Sturmian bounds for H₁₄¹³⁺ as a 7-pointed star

Nuclei 1–7 (charge 1) are at height z = 0, 0.69 from the z axis, at azimuths 0°, 360/7°, …, 2160/7°; nuclei 8–14 (charge 1) are at height z = 0, 1.05 from the z axis, at azimuths 180/7°, 540/7°, …, 2340/7°. They are held fixed. An electron in ℝ³, at distances r₁, …, r₁₄ from them, has H = −½Δ − 1/r₁ − … − 1/r₁₄ in atomic units. We enclose its ground energy E.

Bounds are rounded outwards (lower ones down, upper ones up), and the ratios Mv/v up for E's lower bound and down for its upper one. Gaps and percentages of −E come from the printed bounds.

The point group D₇h makes the sites within {1–7} and {8–14} equivalent. The table gives the distances Rᵢⱼ, the potential of the other charges Zⱼ, and ⟨H⟩ (rounded up) in each nucleus's own 1s orbital. Distances, overlaps and matrices are shown rounded, but used unrounded.
site | to 1–7 | to 8–14 | Σ Zⱼ/Rᵢⱼ | 1s energy
1 | 0.599 (×2), 1.08 (×2), 1.35 (×2) | 0.523 (×2), 1.12 (×2), 1.58 (×2), 1.74 | 14.1 | −9.70
8 | 0.523 (×2), 1.12 (×2), 1.58 (×2), 1.74 | 0.911 (×2), 1.64 (×2), 2.05 (×2) | 11.8 | −8.85
Site 1 gives E ≤ −9.70, and merging all 14 units of charge gives E ≥ −98.

In the inner product of −½Δ + k²/2, k/rᵢ = Σₙ Pᵢₙ/n, where Pᵢₙ projects on the n² Sturmians of shell n about site i (hydrogen orbitals, all with exponent k). So H ≥ −k²/2 exactly when K = Σ ZᵢPᵢₙ/n is at most k (Birman–Schwinger). Past shell N, replacing 1/n by 1/(N+1) raises K and gives a lower bound on E, while replacing it by 0 gives an upper bound. As Σₙ Pᵢₙ = 1, either leaves a finite matrix.

For N = 1, K ≤ 7 + ½Σ ZᵢPᵢ₁, and that sum's nonzero eigenvalues are those of Mᵢⱼ = S(Rᵢⱼ)Zⱼ, with the overlap S(R) = (1+kR)e^(−kR). For a positive v, the top one lies between the least and greatest (Mv)ᵢ/vᵢ (Collatz–Wielandt). At k = 7.7, S(0.523) = 0.090, S(0.599) = 0.056, S(0.911) = 0.0072, S(1.08) = 0.0023, S(1.12) = 0.0017 and the rest are under 0.0005. Here are M, with its columns summed over equivalent sites, and a v:
M | 1–7 | 8–14 | v | Mv/v
1 | 1.117 | 0.183 | 1 | 1.301
8 | 0.183 | 1.014 | 1 | 1.198
So K ≤ 7 + 1.301/2 ≤ 7.7, and E ≥ −29.645.
For the upper bound, K ≥ Σ ZᵢPᵢ₁. At k = 3.2, S(0.523) = 0.502, S(0.599) = 0.429, S(0.911) = 0.212, S(1.08) = 0.141, S(1.12) = 0.127, S(1.35) = 0.072, S(1.58) = 0.039, S(1.64) = 0.033, S(1.74) = 0.025 and S(2.05) = 0.011. Here are M, with its columns summed over equivalent sites, and a v:
M | 1–7 | 8–14 | v | Mv/v
1 | 2.284 | 1.361 | 4 | 3.304
8 | 1.361 | 1.511 | 3 | 3.325
So K reaches 3.304 ≥ 3.2, and E ≤ −5.12.

For N = 2, K ≤ 14/3 + Σ Zᵢ(2Pᵢ₁/3 + Pᵢ₂/6). The ground state is positive, hence symmetric, which leaves 6 functions: the 1s, the 2s and the 2p that points away from the centroid, each summed over equivalent sites and divided by the root of their number. With w = kR, overlaps along a bond are e^(−w) times −2w²/3 (1s, 2s), 1+w−2w²/3+w³/3 (2s, 2s), 2w(1+w)/3 (1s, facing 2p), w(1+w−w²)/3 (2s, facing 2p), 1+w−w³/3 (parallel 2pσ) and 1+w+w²/3 (2pπ). At k = 6, let G be the Gram matrix, and d be 6 − 14/3 divided by 2Zᵢ/3 or Zᵢ/6. Then G ≤ diag(d) proves K ≤ k.
G | 1s on 1–7 | 2s on 1–7 | 2p on 1–7 | 1s on 8–14 | 2s on 8–14 | 2p on 8–14 | d
1s on 1–7 | 1.282 | −0.587 | −0.370 | 0.380 | −0.654 | −0.695 | 2
2s on 1–7 | −0.587 | 1.934 | 0.509 | −0.654 | 0.919 | 0.632 | 8
2p on 1–7 | −0.370 | 0.509 | 1.792 | 0.323 | −0.128 | 0.257 | 8
1s on 8–14 | 0.380 | −0.654 | 0.323 | 1.056 | −0.176 | −0.093 | 2
2s on 8–14 | −0.654 | 0.919 | −0.128 | −0.176 | 1.379 | 0.185 | 8
2p on 8–14 | −0.695 | 0.632 | 0.257 | −0.093 | 0.185 | 1.216 | 8
diag(d) − G has the positive pivots 0.718, 5.59, 5.90, 0.576, 4.58 and 4.02, so E ≥ −18.

More shells, with k tuned, give these bounds in interval arithmetic. Only functions invariant under D₇h are needed, as the ground state is positive.
N | functions | tail 14/(N+1) | lower | upper | gap/(−E) | time
1 | 2 | 7 | −29.2 | −5.2 | 170% | 30 ms
2 | 6 | 14/3 | −17.7 | −8.4 | 66% | 30 ms
3 | 14 | 7/2 | −15.1 | −11.1 | 28% | 30 ms
4 | 26 | 14/5 | −14.4 | −12.9 | 11% | 30 ms
6 | 68 | 2 | −14.18 | −14.01 | 1.2% | 40 ms
8 | 140 | 14/9 | −14.155 | −14.117 | 0.27% | 60 ms
12 | 406 | 14/13 | −14.1480 | −14.1408 | 0.051% | 0.2 s
16 | 888 | 14/17 | −14.1467 | −14.1435 | 0.023% | 2.1 s
20 | 1650 | 2/3 | −14.1461 | −14.1442 | 0.013% | 6.5 s
From N = 12 to 20 the gap falls like N^−2.6. The upper bound passes site 1's −9.70 by N = 3. An uncertified Ritz calculation in 638 Gaussians gives −14.1449.

A cut only misprices the weight beyond it. Here, uncertified, are the N = 20 trial state's weights ⟨Pᵢₙ⟩ in percent, the Gaussians' ⟨1/rᵢ⟩ = −∂E/∂Zᵢ, and the same derivative of the N = 2 lower bound.
site | n=1 | 2 | 3 | 4 | 5 | n>5 | ⟨1/rᵢ⟩ | at N=2
1 | 14.2 | 26.8 | 28.0 | 19.3 | 8.3 | 3.4 | 1.37 | 2.10
8 | 4.2 | 15.3 | 25.8 | 24.9 | 17.1 | 12.7 | 1.00 | 1.83
So ⟨−½Δ⟩ ≈ −14.14 + 7×1.37 + 7×1.00 ≈ 2.5. Cutting only some sites from 16 shells to 2 drops the lower bound from −14.15 to −15.91 for {8–14} (12% of −E) and −15.08 for {1–7} (6.6%).

Changing the charge of {1–7}, at N = 16:
charge | E
0.25 | [−7.3349, −7.3332]
0.5 | [−9.5044, −9.5027]
0.75 | [−11.7834, −11.7812]
1 | [−14.1467, −14.1435]
1.25 | [−16.5771, −16.5723]
1.5 | [−19.0629, −19.0557]
E is concave in it, with slope −7⟨1/r₁⟩. So the chords from 1 to 0.75 and 1.25 prove 1.3 ≤ ⟨1/r₁⟩ ≤ 1.40.